Casimir bounds for a Heisenberg magnet in a field on a square

Site i has spin sᵢ and spin vector Sᵢ (ħ = 1). Enclose the lowest eigenvalue E₀ of
  (a) H = S₁·S₂ + S₁·S₄ + S₂·S₃ + S₃·S₄ − (3/2)Σᵢ Sᵢᶻ, with all spins 1
  (b) H = S₁·S₂ + S₁·S₄ + 2S₂·S₃ + 2S₃·S₄ − (5/2)Σᵢ Sᵢᶻ, with all spins 1/2

Bounds are rounded outwards (lower ones down, upper ones up). Percentages come from the rounded numbers as printed.

(a) Giving each term its own lowest eigenvalue, E₀ ≥ −14. Larger blocks can do better, and the addition of angular momenta solves some of them.

If the spins of two groups of sites add up to p ≥ q, the scalar product of their spin vectors is at least −q(p + 1). Two groups of sites whose spins add up to p and q have, at total spin S, a scalar product of at least [S(S+1) − p(p+1) − q(q+1)]/2. When a block's field μ equals one of its allowed values of S, S(S+1)/2 − μS is least there. Allowing single bonds to take shares of the field, write H as the sum of the left sides in
  S₁·S₂ − (S₁ + S₂)ᶻ ≥ (2 − 2·2)/2 − 1 = −2
  (1/2)S₁·S₄ ≥ −(1/2)·1·2 = −1
  (1/2)[S₁·S₄ − (S₁ + S₄)ᶻ] ≥ (1/2)[(2 − 2·2)/2 − 1] = −1
  (1/2)S₂·S₃ ≥ −1
  (1/2)[S₂·S₃ − (S₂ + S₃)ᶻ] ≥ −1
  S₃·S₄ − (S₃ + S₄)ᶻ ≥ −2
The shared terms add up: −1 − 1/2 = −3/2 for S₁ᶻ, S₂ᶻ; 1/2 + 1/2 = 1 for S₁·S₄, S₂·S₃; −1/2 − 1 = −3/2 for S₄ᶻ, S₃ᶻ. So E₀ ≥ −8.

Allowing stars (a site with some of its neighbours), write H as the sum of the left sides in
  (3/4)[S₁·S₂ − (S₁ + S₂)ᶻ] ≥ (3/4)[(2 − 2·2)/2 − 1] = −3/2
  (3/4)[S₁·S₄ − (S₁ + S₄)ᶻ] ≥ −3/2
  (3/4)[S₂·S₃ − (S₂ + S₃)ᶻ] ≥ −3/2
  (3/4)[S₃·S₄ − (S₃ + S₄)ᶻ] ≥ −3/2
  (1/4)S₂·(S₁ + S₃) ≥ −(1/4)·1·3 = −3/4
  (1/4)S₄·(S₁ + S₃) ≥ −3/4
Here 3/4 + 1/4 = 1 for S₁·S₂, S₁·S₄, S₂·S₃, S₃·S₄; −3/4 − 3/4 = −3/2 for S₁ᶻ, S₂ᶻ, S₄ᶻ, S₃ᶻ. So E₀ ≥ −15/2 = −7.5.

Allowing bipartite blocks (two groups with every bond between them), write H as the sum of the left sides in
  (1/2)[(S₁ + S₃)·(S₂ + S₄) − (S₁ + S₂ + S₃ + S₄)ᶻ] ≥ (1/2)[(2 − 2·6)/2 − 1] = −3
  (1/2)[(S₁ + S₃)·(S₂ + S₄) − 2(S₁ + S₂ + S₃ + S₄)ᶻ] ≥ (1/2)[(6 − 2·6)/2 − 4] = −7/2
Here 1/2 + 1/2 = 1 for S₁·S₂, S₁·S₄, S₂·S₃, S₃·S₄; −1/2 − (1/2)·2 = −3/2 for S₁ᶻ, S₃ᶻ, S₂ᶻ, S₄ᶻ. So E₀ ≥ −13/2 = −6.5.

For an upper bound, take the state with
  S₂ + S₄ (spin 2) and S₁ + S₃ (spin 2) coupled to spin 1 up, with scalar product −5 and ⟨S₁ᶻ⟩ = ⟨S₂ᶻ⟩ = ⟨S₃ᶻ⟩ = ⟨S₄ᶻ⟩ = 1/4
In a group of sites at its largest spin p, Sᵢ acts as sᵢ/p times the group's spin, and an inner bond gives sᵢsⱼ. The moments follow from a rule: if spins p and q are coupled to total spin S with Sᶻ = S, the first has the mean z component [S(S+1) + p(p+1) − q(q+1)]/(2S + 2). This gives ⟨H⟩ = −5/4 − 5/4 − 5/4 − 5/4 − 3/2 = −13/2 = −6.5. The bounds meet, so E₀ = −13/2 = −6.5.

(b) Term by term, E₀ ≥ −19/2.

Allowing single bonds to take shares of the field, write H as the sum of the left sides in
  (1/2)(−S₁ᶻ) ≥ −1/4
  (1/2)(−S₄ᶻ) ≥ −1/4
  S₁·S₂ − (S₁ + S₂)ᶻ ≥ (2 − 2·(3/4))/2 − 1 = −3/4
  S₁·S₄ − (S₁ + S₄)ᶻ ≥ −3/4
  (1/2)S₂·S₃ ≥ −(1/2)·(1/2)·(3/2) = −3/8
  (3/2)[S₂·S₃ − (S₂ + S₃)ᶻ] ≥ (3/2)[(2 − 2·(3/4))/2 − 1] = −9/8
  S₃·S₄ ≥ −(1/2)·(3/2) = −3/4
  S₃·S₄ − (S₃ + S₄)ᶻ ≥ −3/4
Here −1/2 − 1 − 1 = −5/2 for S₁ᶻ, S₄ᶻ; −1 − 3/2 = −5/2 for S₂ᶻ; 1/2 + 3/2 = 2 for S₂·S₃; −3/2 − 1 = −5/2 for S₃ᶻ; 1 + 1 = 2 for S₃·S₄. So E₀ ≥ −5.

Allowing stars, write H as the sum of the left sides in
  (1/2)(−S₁ᶻ) ≥ −1/4
  S₁·S₂ − (S₁ + S₂)ᶻ ≥ −3/4
  S₁·S₄ − (S₁ + S₄)ᶻ ≥ −3/4
  S₂·S₃ − (S₂ + S₃)ᶻ ≥ −3/4
  S₃·S₄ − (S₃ + S₄)ᶻ ≥ −3/4
  (2/3)S₃·(S₂ + S₄) ≥ −(2/3)·(1/2)·2 = −2/3
  (1/3)[S₃·(S₂ + S₄) − (3/2)(S₂ + S₃ + S₄)ᶻ] ≥ (1/3)[(15/4 − 3/4 − 2)/2 − 9/4] = −7/12
Here −1/2 − 1 − 1 = −5/2 for S₁ᶻ; −1 − 1 − (1/3)·(3/2) = −5/2 for S₂ᶻ, S₄ᶻ, S₃ᶻ; 1 + 2/3 + 1/3 = 2 for S₂·S₃, S₃·S₄. So E₀ ≥ −9/2 = −4.5. Allowing bipartite blocks gains nothing.

For an upper bound, take the state with
  S₃ and S₂ + S₄ (spin 1) coupled to spin 1/2 up, with scalar product −1 and ⟨S₂ᶻ⟩ = ⟨S₄ᶻ⟩ = 1/3, ⟨S₃ᶻ⟩ = −1/6
  S₁ᶻ = 1/2
A bond between separate factors of the state gives ⟨Sᵢᶻ⟩⟨Sⱼᶻ⟩. This gives ⟨H⟩ = (1/2)·(1/3) + (1/2)·(1/3) + 2·(−1/2) + 2·(−1/2) − 5/2 = −25/6 ≤ −4.1666.

Hence −4.5 ≤ E₀ ≤ −4.1666, a gap of 8.0% of the trial energy's depth below the spectrum's mean (at 0). Numerically (uncertified) E₀ ≈ −4.2808, so the lower bound has 66% of the slack.